First hole band in a continuum model of twisted bilayer WSe₂ at 1.5°

Take a moiré period of 12.7 nm and a mass of 0.43 mₑ, rounded so that a wave p = (h, j), in reciprocal vectors 60° apart, costs 29|p|² = 29(h² + hj + j²) meV. Summing over g = (1, 0), (−1, 1), (0, −1), and with illustrative couplings, one valley's holes see −16 Σ cos(g·r + 50°) in layer 1 and −16 Σ cos(g·r − 50°) in layer 2. Tunnelling out of layer 2 multiplies by −13 Σ exp(iq·r), over q = (−1/3, −1/3), (2/3, −1/3), (−1/3, 2/3). Bloch vector k has p = k + G + K in layer 1 and k + G − K in layer 2, with K = (1/3, 1/3). G is any reciprocal vector. With bands E₁(k) ≤ E₂(k) ≤ …, bound the first one's width W and the gap Δ = min E₂ − max E₁, and test whether the band is topological.

Bounds not marked as approximate are rounded outwards (lower ones down, upper ones up), scaled squared distances up and margins down. Percentages and bounds on W and Δ come from the printed numbers.

The potential is at least −30.9 and the tunnelling at most 39 in norm, so H ≥ 29|p|² − 69.9. Using that on the waves beyond a cutoff, in the Schur complement, gives a lower matrix to set against Ritz's. At Γ and ±K, combine each wave with its turns by 120°, which takes (1, 0) to (−1, 1), and by 240°, weighted by 1, ωᵐ and ω²ᵐ, with ω = exp(2πi/3). H conserves this rotation index m, and the waves with |p|² ≤ 1/3 give these small matrices:

k | m | layer: diagonal entry | size of coupling | lowest level ≤ | with more waves
Γ | 0 | 1: 29/3 − 16 cos 50° ≈ −0.6179; 2: 29/3 − 16 cos 50° ≈ −0.6179 | 26 | −26.617 | [−37.189, −37.188]
Γ | 1 | 1: 29/3 − 16 cos 170° ≈ 25.424; 2: 29/3 − 16 cos 170° ≈ 25.424 | 13 | 12.424 | [−10.071, −10.070]
Γ | 2 | 1: 29/3 − 16 cos 290° ≈ 4.1943; 2: 29/3 − 16 cos 290° ≈ 4.1943 | 13 | −8.805 | [−13.856, −13.855]
K | 0 | 1: 29/3 − 16 cos 50° ≈ −0.618; 2: 0 | 13√3 | −22.827 | [−37.714, −37.713]
K | 1 | 1: 29/3 − 16 cos 290° ≈ 4.1943 | – | 4.195 | [−10.318, −10.317]
K | 2 | 1: 29/3 − 16 cos 170° ≈ 25.424 | – | 25.424 | [−8.142, −8.141]

Inversion with the layers swapped gives −K the levels of K, with the same m. In the whole zone |k| ≤ 1/√3, and one lower matrix serves for all levels below −9 if the omitted waves lie higher:

waves | omitted waves at least | upper − lower for E₁ and E₂ at the corners
24 | 29(√(13/3) − 1/√3)² − 69.9 ≈ −4 | up to about 78
42 | 29(√(19/3) − 1/√3)² − 69.9 ≈ 39 | up to about 0.56
72 | 29(√(31/3) − 1/√3)² − 69.9 ≈ 132 | up to about 0.0052
108 | 29(√(49/3) − 1/√3)² − 69.9 ≈ 278 | up to about 3.1×10⁻⁵

The symmetry k → −k, the rotations and a mirror with complex conjugation leave 1/12 of the zone, a triangle with corners Γ = (0, 0), M = (1/2, 0) and K = (1/3, 1/3). Cut it into cells, and let μ ≤ E₁ be the lower matrix's least eigenvalue. For any point c, μ − 29|k − c|² is concave in k, so its least value at the corners bounds the whole cell. With rounded entries, four triangles give E₁ ≥ −38.295:

corners | μ there | c | 29 × squared distance to c | least difference
Γ, (1/4, 0), (1/6, 1/6) | −37.189, −37.429, −37.487 | (0.1, 0.09) | 0.786, 0.496, 0.448 | −37.975
(1/6, 1/6), (1/3, 1/12), K | −37.487, −37.602, −37.714 | (0.27, 0.25) | 0.761, 0.616, 0.471 | −38.248
(1/4, 0), M, (1/6, 1/6) | −37.429, −37.658, −37.487 | (0.35, 0.08) | 0.708, 0.491, 0.732 | −38.219
(1/3, 1/12), M, K | −37.602, −37.658, −37.714 | (0.41, 0.17) | 0.581, 0.630, 0.581 | −38.295

From above, freeze each cell's lowest state at its centre. Its energy is convex in k, so the corners prove E₁ ≤ −36.653:

corners | frozen state's energy there
Γ, (1/4, 0), (1/12, 1/12) | −36.653, −36.921, −37.205
(1/12, 1/12), (1/4, 0), (1/6, 1/6) | −37.068, −37.206, −37.277
(1/6, 1/6), M, K | −36.750, −36.851, −36.954
(1/4, 0), M, (1/6, 1/6) | −37.168, −36.870, −36.998

E₂ is bounded from below like E₁, after adding to the lower matrix a large multiple of the projector on the centre's lowest state, which has rank one. Conversely, E₁ ≤ −37.71368 at K, E₁ ≥ −37.18817 at Γ and E₂ ≤ −13.85548 at Γ, so Δ ≤ 23.33269 and W ≥ 0.52551. The slack is the distance to that, as a share of it. Now bisect the worst cell repeatedly, each half keeping its parent's bound if that is better. Here the corner values and distances aren't rounded.

triangles, at most | min E₁ ≥ | max E₁ ≤ | min E₂ ≥ | W ≤ | slack | time
4 | −38.290 | −36.653 | −14.129 | 1.637 | 212% | 0.3 s
16 | −37.812 | −37.149 | −13.856 | 0.663 | 26% | 1.3 s
64 | −37.7159 | −37.1881 | −13.8556 | 0.5278 | 0.44% | 3.6 s
256 | −37.71370 | −37.18816 | −13.85555 | 0.52554 | 0.0057% | 9.5 s

So 0.52551 ≤ W ≤ 0.52554 and 23.33261 ≤ Δ ≤ 23.33269 meV. The band is isolated, with Δ/W ≥ 44, and has m = 0, 0 and 0 at Γ, K and −K. Up to sign, their sum is the Chern number modulo 3, so that is a multiple of 3, perhaps zero.

As the phase varies from its 50°, these are the lowest state's m and the least margin by which it lies below the next:

phase | Γ | K | −K
10° | 0, by 32 | 0, by 34 | 0, by 34
40° | 0, by 27 | 0, by 30 | 0, by 30
70° | 0, by 13 | 0, by 18 | 0, by 18
100° | 2, by 3.7 | 0, by 6.1 | 0, by 6.1
130° | 2, by 8.3 | 0, by 3.3 | 0, by 3.3
160° | 2, by 7.1 | 0, by 4.9 | 0, by 4.9

So bands 1 and 2 touch at Γ between 70 and 100°.